A sum of squares for the Ising model in a tilted field on the complete graph of five sites

Each site has a spin ½ with Pauli matrices X, Y, Z, and a string is a product of these. Enclose the lowest eigenvalue E₀ of
  (a) H = −Z₁Z₂ − Z₁Z₃ − Z₁Z₄ − Z₁Z₅ − Z₂Z₃ − Z₂Z₄ − Z₂Z₅ − Z₃Z₄ − Z₃Z₅ − Z₄Z₅ − 2X₁ − 2X₂ − 2X₃ − 2X₄ − 2X₅ − Z₁ − Z₂ − Z₃ − Z₄ − Z₅
  (b) H = Z₁Z₂ + Z₁Z₃ + Z₁Z₄ + Z₁Z₅ + Z₂Z₃ + Z₂Z₄ + Z₂Z₅ + Z₃Z₄ + Z₃Z₅ + Z₄Z₅ − X₁ − X₂ − X₃ − X₄ − X₅ − Z₁ − Z₂ − Z₃ − Z₄ − Z₅
  (c) H = 3Z₁Z₂ + 3Z₁Z₃ + 3Z₁Z₄ + 3Z₁Z₅ + 3Z₂Z₃ + 3Z₂Z₄ + 3Z₂Z₅ + 3Z₃Z₄ + 3Z₃Z₅ + 3Z₄Z₅ − 2X₁ − 2X₂ − 2X₃ − 2X₄ − 2X₅ − Z₁ − Z₂ − Z₃ − Z₄ − Z₅

Bounds are rounded outwards (lower ones down, upper ones up). Percentages come from the rounded numbers as printed.

(a) Giving each term its own lowest eigenvalue, E₀ ≥ −25. The aim is to write the energy as a constant plus squares A†A, whose means cannot be negative. H is unchanged by the site permutations (1 2 3 4 5) and (1 2). Average the ground state over the group that these generate, and write ≃ between operators that then have equal means. Then H ≃ −10Z₁Z₂ − 10X₁ − 5Z₁. In A†A, two strings with real coefficients leave a cross term only if they commute, and a relative factor i reverses that. Take
  A₁ = 12 − 2Z₁Z₃ − 2Z₃Z₄ − 2Z₃Z₅ − 5X₃ − 5Z₃
    A₁² = 206 − 48Z₁Z₃ − 48Z₃Z₄ − 48Z₃Z₅ − 120X₃ − 120Z₃ + 8Z₁Z₄ + 8Z₁Z₅ + 20Z₁ + 8Z₄Z₅ + 20Z₄ + 20Z₅ ≃ 206 − 120Z₁Z₂ − 120X₁ − 60Z₁
Let W = A₁², and compare it with the energy term by term:
operator | coefficient in W | in 12H
Z₁Z₂ | −120 | −120
X₁ | −120 | −120
Z₁ | −60 | −60
1 | 206 | 0
So 12H ≃ W − 206. As ⟨W⟩ ≥ 0, E₀ ≥ −103/6 ≥ −17.1667.

For an upper bound, take these blocks side by side (unnormalized, with Z = 1 on ↑):
  5|↑⟩ + |↓⟩ on site 1, with ⟨X₁⟩ = 5/13, ⟨Z₁⟩ = 12/13
  5|↑⟩ + |↓⟩ on site 2, with ⟨X₂⟩ = 5/13, ⟨Z₂⟩ = 12/13
  5|↑⟩ + |↓⟩ on site 3, with ⟨X₃⟩ = 5/13, ⟨Z₃⟩ = 12/13
  5|↑⟩ + |↓⟩ on site 4, with ⟨X₄⟩ = 5/13, ⟨Z₄⟩ = 12/13
  5|↑⟩ + |↓⟩ on site 5, with ⟨X₅⟩ = 5/13, ⟨Z₅⟩ = 12/13
A term's mean is the product of its parts' means in the blocks. This gives ⟨H⟩ = −(12/13)·(12/13) − (12/13)·(12/13) − (12/13)·(12/13) − (12/13)·(12/13) − (12/13)·(12/13) − (12/13)·(12/13) − (12/13)·(12/13) − (12/13)·(12/13) − (12/13)·(12/13) − (12/13)·(12/13) − 2·(5/13) − 2·(5/13) − 2·(5/13) − 2·(5/13) − 2·(5/13) − 12/13 − 12/13 − 12/13 − 12/13 − 12/13 = −2870/169 ≤ −16.9822.

Hence −17.1667 ≤ E₀ ≤ −16.9822, a gap of 1.1% of the trial energy's depth below the spectrum's mean (at 0). Numerically (uncertified) E₀ ≈ −16.9999, so the lower bound has 90% of the slack.

(b) Term by term, E₀ ≥ −20. Average as before. Then H ≃ 10Z₁Z₂ − 5X₁ − 5Z₁. Take
  A₁ = 9 − 9X₂ − 4iY₂ + 3iZ₁Y₂ + 3iY₂Z₃ + 4iY₂Z₄ + 3iY₂Z₅
    A₁†A₁ = 221 − 162X₂ − 72Z₂ + 54Z₁Z₂ + 54Z₂Z₃ + 72Z₂Z₄ + 54Z₂Z₅ − 24Z₁ − 24Z₃ − 32Z₄ − 24Z₅ + 18Z₁Z₃ + 24Z₁Z₄ + 18Z₁Z₅ + 24Z₃Z₄ + 18Z₃Z₅ + 24Z₄Z₅ ≃ 221 − 162X₁ − 176Z₁ + 360Z₁Z₂
Let W = A₁†A₁:
operator | in W | in 36H
Z₁Z₂ | 360 | 360
X₁ | −162 | −180
Z₁ | −176 | −180
1 | 221 | 0
So 36H ≃ W − 221 − 18X₁ − 4Z₁. As ⟨W⟩ ≥ 0 and no string's mean exceeds 1 in size, E₀ ≥ (−221 − 18 − 4)/36 = −27/4 = −6.75.

For an upper bound, take these blocks side by side:
  2|↑↑↑⟩ + 3|↑↑↓⟩ + 3|↑↓↑⟩ + 2|↑↓↓⟩ + 3|↓↑↑⟩ + 2|↓↑↓⟩ + 2|↓↓↑⟩ + |↓↓↓⟩ on sites 1, 2 and 5, with ⟨X₁⟩ = ⟨X₂⟩ = ⟨X₅⟩ = 10/11, ⟨Z₁⟩ = ⟨Z₂⟩ = ⟨Z₅⟩ = 2/11, ⟨Z₁Z₂⟩ = ⟨Z₁Z₅⟩ = ⟨Z₂Z₅⟩ = −2/11
  2|↑↑⟩ + 2|↑↓⟩ + 2|↓↑⟩ + |↓↓⟩ on sites 3 and 4, with ⟨X₃⟩ = ⟨X₄⟩ = 12/13, ⟨Z₃⟩ = ⟨Z₄⟩ = 3/13, ⟨Z₃Z₄⟩ = −3/13
This gives ⟨H⟩ = −2/11 + (2/11)·(3/13) + (2/11)·(3/13) − 2/11 + (2/11)·(3/13) + (2/11)·(3/13) − 2/11 − 3/13 + (3/13)·(2/11) + (3/13)·(2/11) − 10/11 − 10/11 − 12/13 − 12/13 − 10/11 − 2/11 − 2/11 − 3/13 − 3/13 − 2/11 = −873/143 ≤ −6.1048.

Hence −6.75 ≤ E₀ ≤ −6.1048, a gap of 11% of the trial energy's depth below the spectrum's mean (at 0). Numerically E₀ ≈ −6.4761, so the upper bound has 58% of the slack.

(c) Term by term, E₀ ≥ −45. Average as before. Then H ≃ 30Z₁Z₂ − 10X₁ − 5Z₁. Take
  A₁ = 7 + 3Z₁Z₂ + 3Z₂Z₃ + 3Z₂Z₄ + 3Z₂Z₅ − 6X₂ − Z₂ − iY₅ − iY₂Z₅ + iZ₁Y₅ + iZ₃Y₅ + iZ₄Y₅
    A₁†A₁ = 127 + 42Z₁Z₂ + 42Z₂Z₃ + 42Z₂Z₄ + 30Z₂Z₅ − 90X₂ − 14Z₂ + 20Z₁Z₃ + 20Z₁Z₄ + 18Z₁Z₅ − 8Z₁ − 6Z₁X₂Z₅ + 20Z₃Z₄ + 18Z₃Z₅ − 8Z₃ − 6X₂Z₃Z₅ + 18Z₄Z₅ − 8Z₄ − 6X₂Z₄Z₅ − 6Z₅ − 6Z₂X₅ + 6Z₁Z₂X₅ + 6Z₂Z₃X₅ + 6Z₂Z₄X₅ + 2X₂Z₅ ≃ 127 + 270Z₁Z₂ − 90X₁ − 44Z₁ − 4Z₁X₂
Let W = A₁†A₁:
operator | in W | in 9H
Z₁Z₂ | 270 | 270
X₁ | −90 | −90
Z₁ | −44 | −45
Z₁X₂ | −4 | 0
1 | 127 | 0
So 9H ≃ W − 127 − Z₁ + 4Z₁X₂. Thus E₀ ≥ (−127 − 1 − 4)/9 = −44/3 ≥ −14.6667.

For an upper bound, take these blocks side by side:
  2|↑↑↑⟩ + 4|↑↑↓⟩ + 4|↑↓↑⟩ + 3|↑↓↓⟩ + 4|↓↑↑⟩ + 3|↓↑↓⟩ + 3|↓↓↑⟩ + |↓↓↓⟩ on sites 1, 2 and 5, with ⟨X₁⟩ = ⟨X₂⟩ = ⟨X₅⟩ = 7/8, ⟨Z₁⟩ = ⟨Z₂⟩ = ⟨Z₅⟩ = 1/8, ⟨Z₁Z₂⟩ = ⟨Z₁Z₅⟩ = ⟨Z₂Z₅⟩ = −1/4
  |↑↑⟩ + 2|↑↓⟩ + 2|↓↑⟩ + |↓↓⟩ on sites 3 and 4, with ⟨X₃⟩ = ⟨X₄⟩ = 4/5, ⟨Z₃⟩ = ⟨Z₄⟩ = 0, ⟨Z₃Z₄⟩ = −3/5
This gives ⟨H⟩ = 3·(−1/4) + 3·(−1/4) + 3·(−1/4) + 3·(−3/5) − 2·(7/8) − 2·(7/8) − 2·(4/5) − 2·(4/5) − 2·(7/8) − 1/8 − 1/8 − 1/8 = −103/8 = −12.875.

Hence −14.6667 ≤ E₀ ≤ −12.875, a gap of 14% of the trial energy's depth below the spectrum's mean (at 0). Numerically E₀ ≈ −13.8270, so the upper bound has 53% of the slack.